Tangent bounds for a 2D quantum dot with 6 electrons (3 up, 3 down) at coupling 2

In the 2D continuum and in oscillator units, 6 electrons (3 up, 3 down) have H = Σ (pᵢ² + rᵢ²)/2 + Σ 2/rᵢⱼ, with 15 pairs. Bound the lowest energy E.

Final and intermediate bounds are rounded outwards (lower ones down, upper ones up), with their coefficients rounded in the safe direction. Gaps come from the printed bounds.

1. No repulsion. The shells hold 1, 2 up and 1, 2 down, with four quanta in all, so E ≥ 4 + 6 = 10.

2. One tangent. 1/r is convex in r², so 1/r ≥ 3/(2d) − r²/(2d³) for any d > 0, which leaves a solvable oscillator. The sum of rᵢⱼ² is the particle number times the sum of squared distances from the centre of mass, so only the relative modes soften, to a frequency Ω. Here Ω² = 1 − 12/d³ and the constant is 45/d. Filling shells, the relative modes give at least 9Ω. At and near the optimized d:
d = 2.3: Ω = √(1 − 12/2.3³) ≥ 0.1171 and E ≥ 1 + 9·0.1171 + 45/2.3 ≥ 21.619
d = 2.57: Ω = √(1 − 12/2.57³) ≥ 0.5413 and E ≥ 1 + 9·0.5413 + 45/2.57 ≥ 23.381
d = 3.2: Ω = √(1 − 12/3.2³) ≥ 0.7961 and E ≥ 1 + 9·0.7961 + 45/3.2 ≥ 22.227

3. A tangent for each kind of pair. Take d = 2.5 for the nine ↑↓ pairs, 2.7 for the three ↑↑ pairs and 2.7 for the three ↓↓ pairs.
The ↑ and ↓ clouds oscillate against each other at √(1 − 12/2.5³) ≥ 0.4816.
Within ↑ there are at least 4 quanta with zero-point motion, at √(1 − 6/2.7³ − 6/2.5³) ≥ 0.5578.
Within ↓ there are at least 4 quanta with zero-point motion, at √(1 − 6/2.7³ − 6/2.5³) ≥ 0.5578.
E ≥ 1 + 0.4816 + 4·0.5578 + 4·0.5578 + 27/2.5 + 9/2.7 + 9/2.7 = 8779/375 ≥ 23.410.

4. A determinant. Fill the unit oscillator's orbitals, labelled by right and left circular quanta: (0,0) (1,0) (0,1) for both spins. The pair distribution follows from the form factors ⟨a|e^(ik·r)|b⟩, quoted without e^(−x/2), where x = k²/2. Each mode contributes the Laguerre polynomial Lₙ(y) on the diagonal, and the squared modulus (m!/n!)y^(n−m)[Lₘ^(n−m)(y)]² between m < n quanta, with y = x/2. The squared form factors between different orbitals are x/2 for (0,0)(1,0), (0,0)(0,1); x²/4 for (1,0)(0,1).
The diagonal form factors sum to 6 − 2x, whose square is 36 − 24x + 4x².
Exchange removes the sum of all squared moduli, 3 + x² (each spin).
Halving the rest, Σ⟨e^(ik·rᵢⱼ)⟩ = (15 − 12x + x²)e^(−x). By Fourier transformation, xʲe^(−x) adds to ⟨rˢ⟩ the Gaussian's value times (−s/2)(1 − s/2)…(j − 1 − s/2).
In Σ⟨1/rᵢⱼ⟩ the powers of x count as 1, 1/2, 3/4 times √(π/2), which gives (15 − 6 + 3/4)·√(π/2) ≤ 12.220.
No particle can lose a quantum, so the centre of mass is in its ground state, and the relative motion has the oscillator energy 4 + 5 = 9, half of it kinetic.

5. The upper bound. Stretching only the relative coordinates by t gives ⟨H⟩ ≤ 1 + 9/(2t²) + 9t²/2 + 24.44/t. At t = 1.5, E ≤ 29.419.

Result: 23.410 ≤ E ≤ 29.419. Relative to the trial energy's rise above step 1, 19.419, the gaps are 31.1% (one tangent) and 30.9% (tangents by spin). The trial state's pairs have an rms distance of 1.5·√(6·9/15) ≈ 2.85 and a mean 1/r of 0.543, where step 2's tangent at d = 2.57 credits them with 0.344.

The single tangent and the same determinant at other couplings, with gaps relative to the upper bound's rise above 10:
Coupling 0.4: 13.0345 ≤ 1 + 9·√(1 − 2.4/2.06³) + 9/2.06 ≤ E ≤ 1 + (9/2)(1.13² + 1/1.13²) + 4.888/1.13 ≤ 14.5959, a gap of 34.0%
Coupling 1.2: 18.495 ≤ 1 + 9·√(1 − 7.2/2.34³) + 27/2.34 ≤ E ≤ 1 + (9/2)(1.33² + 1/1.33²) + 14.664/1.33 ≤ 22.530, a gap of 32.2%
Coupling 3: 28.934 ≤ 1 + 9·√(1 − 18/2.83³) + 67.5/2.83 ≤ E ≤ 1 + (9/2)(1.67² + 1/1.67²) + 36.66/1.67 ≤ 37.116, a gap of 30.2%
Coupling 5: 38.81 ≤ 1 + 9·√(1 − 30/3.24³) + 112.5/3.24 ≤ E ≤ 1 + (9/2)(1.94² + 1/1.94²) + 61.1/1.94 ≤ 50.63, a gap of 29.1%
Coupling 10: 59.5 ≤ 1 + 9·√(1 − 60/4³) + 225/4 ≤ E ≤ 1 + (9/2)(2.4² + 1/2.4²) + 122.2/2.4 ≤ 78.62, a gap of 27.9%

Second case. 6 electrons (3 up, 3 down) have H = Σ (pᵢ² + rᵢ²)/2 + Σ 1/(4rᵢⱼ), with 15 pairs.

1. No repulsion. As in the last case.

2. One tangent. Here Ω² = 1 − 1.5/d³ and the constant is 5.625/d. Filling shells, the relative modes give at least 9Ω. At and near the optimized d:
d = 1.8: Ω = √(1 − 1.5/1.8³) ≥ 0.8618 and E ≥ 1 + 9·0.8618 + 5.625/1.8 ≥ 11.881
d = 2: Ω = √(1 − 1.5/2³) ≥ 0.9013 and E ≥ 1 + 9·0.9013 + 5.625/2 ≥ 11.924
d = 2.5: Ω = √(1 − 1.5/2.5³) ≥ 0.9507 and E ≥ 1 + 9·0.9507 + 5.625/2.5 ≥ 11.806

3. A tangent for each kind of pair. Take d = 1.9 for the nine ↑↓ pairs, 2.1 for the three ↑↑ pairs and 2.1 for the three ↓↓ pairs.
The ↑ and ↓ clouds oscillate against each other at √(1 − 1.5/1.9³) ≥ 0.8839.
Within ↑ there are at least 4 quanta with zero-point motion, at √(1 − 0.75/2.1³ − 0.75/1.9³) ≥ 0.8998.
Within ↓ there are at least 4 quanta with zero-point motion, at √(1 − 0.75/2.1³ − 0.75/1.9³) ≥ 0.8998.
E ≥ 1 + 0.8839 + 4·0.8998 + 4·0.8998 + 3.375/1.9 + 1.125/2.1 + 1.125/2.1 ≥ 11.930.

4. A determinant. As in the last case.

5. The upper bound. Stretching only the relative coordinates by t gives ⟨H⟩ ≤ 1 + 9/(2t²) + 9t²/2 + 3.055/t. At t = 1.08, E ≤ 12.936.

Result: 11.930 ≤ E ≤ 12.936. Relative to the trial energy's rise above step 1, 2.936, the gaps are 34.5% (one tangent) and 34.3% (tangents by spin). The trial state's pairs have an rms distance of 1.08·√(6·9/15) ≈ 2.05 and a mean 1/r of 0.754, where step 2's tangent at d = 2 credits them with 0.487.

The single tangent and the same determinant at other couplings, with gaps relative to the upper bound's rise above 10:
Coupling 0.05: 10.3930 ≤ 1 + 9·√(1 − 0.3/1.9³) + 1.125/1.9 ≤ E ≤ 1 + (9/2)(1.017² + 1/1.017²) + 0.611/1.017 ≤ 10.6060, a gap of 35.1%
Coupling 0.15: 11.1669 ≤ 1 + 9·√(1 − 0.9/1.96³) + 3.375/1.96 ≤ E ≤ 1 + (9/2)(1.05² + 1/1.05²) + 1.833/1.05 ≤ 11.7886, a gap of 34.8%
Coupling 0.375: 12.8518 ≤ 1 + 9·√(1 − 2.25/2.05³) + 8.4375/2.05 ≤ E ≤ 1 + (9/2)(1.12² + 1/1.12²) + 4.5825/1.12 ≤ 14.3237, a gap of 34.0%
Coupling 0.625: 14.642 ≤ 1 + 9·√(1 − 3.75/2.14³) + 14.0625/2.14 ≤ E ≤ 1 + (9/2)(1.2² + 1/1.2²) + 7.6375/1.2 ≤ 16.970, a gap of 33.4%
Coupling 1.25: 18.815 ≤ 1 + 9·√(1 − 7.5/2.35³) + 28.125/2.35 ≤ E ≤ 1 + (9/2)(1.35² + 1/1.35²) + 15.275/1.35 ≤ 22.986, a gap of 32.1%